A strict-correlation bound on the ground state of four dipoles hopping on 11 sites of a kagome lattice

A finite lattice model has four spin-polarized fermionic dipoles, at most one per site. Along two unit vectors at 60°, the sites are A (1,0), B (2,0), C (3,0), D (0,1), E (2,1), F (0,2), G (1,2), H (2,2), J (3,2), K (0,3), L (2,3):

   A B C
  D   E
   F G H J
    K   L

The dipolar pair energy 216/r³ is rounded to w = 216, 42, 27, 12, 8, 5, 5 at squared distances r² = 1, 3, 4, 7, 9, 12, 13. A neutralizing background, −(4/11)Σ_j w_ij, gives the rounded site energies v = A −220, B −297, C −218, D −220, E −389, F −297, G −389, H −373, J −207, K −218, L −207. With n_i counting the particles on site i, the Hamiltonian is Ĥ = T + Σ v_i n_i + W, where W is the total repulsion and T hops with amplitude −t = −30 along the bonds AB, AD, BC, BE, CE, DF, EG, EH, FG, FK, GH, GK, HJ, HL, JL. E₀ is its lowest eigenvalue.

Bounds are rounded outwards (lower ones down, upper ones up). Gaps come from the printed numbers.

The pair energies are
    B   C   D   E   F   G   H   J   K   L
A 216  27 216  42  42  27  12   5  12   5
B     216  42 216  27  42  27  12  12   8
C          12 216  12  27  42  27   8  12
D              27 216  42  12   5  27   5
E                  42 216 216  42  27  27
F                     216  27   8 216  12
G                         216  27 216  42
H                             216  42 216
J                                  12 216
K                                      27

Upper bounds. Without hopping, a best configuration (list of occupied sites) is ACFH, with repulsion 27 + 42 + 12 + 12 + 42 + 27 = 162 and site energy −1108, so E₀ ≤ −946. A trial vector from diagonalizing 330 states gives E₀ ≤ −1081.43, with ⟨n⟩ = A 0.47, B 0.36, C 0.26, D 0.47, E 0.41, F 0.36, G 0.41, H 0.33, J 0.34, K 0.26, L 0.34 (rounding makes them total 4.01). Gaps are relative to the 135.43 that hopping gains.

Lower bounds. For any potential u, Ĥ = (T + Σ (v_i + u_i) n_i) + (W − Σ u_i n_i). The first part describes free fermions, and is at least the sum of its lowest filled levels, which are rounded down here. The second is classical, and is at least its minimum over the 330 configurations.
1. Take u = 0. The filled levels sum to −454.89 − 381.48 − 365.47 − 307.14 = −1508.98. The classical minimum is 91, at ACJK (tied with ACKL, CDJK and CDKL). So E₀ ≥ −1417.98 (gap 249%).
2. Take u = −v, which leaves bare hopping. The filled levels sum to −91.90 − 57.45 − 56.39 − 34.54 = −240.28. The classical minimum is 162 − 1108 = −946, at ACFH (tied with BDHK). So E₀ ≥ −1186.28 (gap 77%).
3. Take the mean field of the trial occupations, Σ_{j≠i} w_ij ⟨n_j⟩, rounded and shifted: u = (45, 117, 34, 45, 177, 117, 177, 182, 0, 34, 0). The filled levels sum to −292.23 − 254.18 − 245.10 − 219.23 = −1010.74. The classical minimum is 162 − 378 = −216, at ACFH (tied with BDHK). So E₀ ≥ −1226.74 (gap 107%).
4. Maximize over u, which is Kohn–Sham theory with the strictly correlated functional, and round: u = (0, 80, 36, 0, 204, 80, 204, 180, 19, 36, 19). The filled levels sum to −287.90 − 260.96 − 259.92 − 235.61 = −1044.39. The classical minimum is 162 − 296 = −134, at ACFH (tied with BDHK). So E₀ ≥ −1178.39 (gap 72%).

Before u is rounded, mixtures of the free ground states and of the classical minima share one density, A 0.50, B 0.50, C 0.20, D 0.50, E 0.30, F 0.50, G 0.30, H 0.39, J 0.30, K 0.20, L 0.30 (uncertified; rounding makes them total 3.99). The determinant of the filled levels is itself a trial state, with energy at most −1015.5. The gap of 96.96 has two sources: the trial vector lies 37.80 above step 4's sum of levels and 59.16 above its classical minimum. Eight of the vector's likeliest configurations are
configuration | repulsion W | Σu | W − Σu above its minimum | probability
AEFL | 42 + 42 + 5 + 42 + 27 + 12 = 170 | 303 | 1 | 0.067
BDGJ | 42 + 42 + 12 + 42 + 5 + 27 = 170 | 303 | 1 | 0.067
AEFJ | 42 + 42 + 5 + 42 + 42 + 8 = 181 | 303 | 12 | 0.057
BDGL | 42 + 42 + 8 + 42 + 5 + 42 = 181 | 303 | 12 | 0.057
ACFH | 27 + 42 + 12 + 12 + 42 + 27 = 162 | 296 | 0 | 0.043
BDHK | 42 + 27 + 12 + 12 + 27 + 42 = 162 | 296 | 0 | 0.043
AEFH | 42 + 42 + 12 + 42 + 216 + 27 = 381 | 464 | 51 | 0.037
BDGH | 42 + 42 + 27 + 42 + 12 + 216 = 381 | 464 | 51 | 0.037

Changing the hopping, with u optimized anew and each gap relative to that hopping's gain:
t | E₀ ≥, with u = 0 | E₀ ≥, best u | E₀ ≤ | gap
5 | −1358.6 | −983.16 | −949.46 | 974%
15 | −1371.7 | −1060.98 | −987.29 | 178%
30 | −1418.0 | −1178.39 | −1081.43 | 72%
50 | −1521.8 | −1333.68 | −1227.13 | 38%
100 | −1871.5 | −1727.84 | −1613.99 | 17%
300 | −3440.5 | −3318.17 | −3204.57 | 5.0%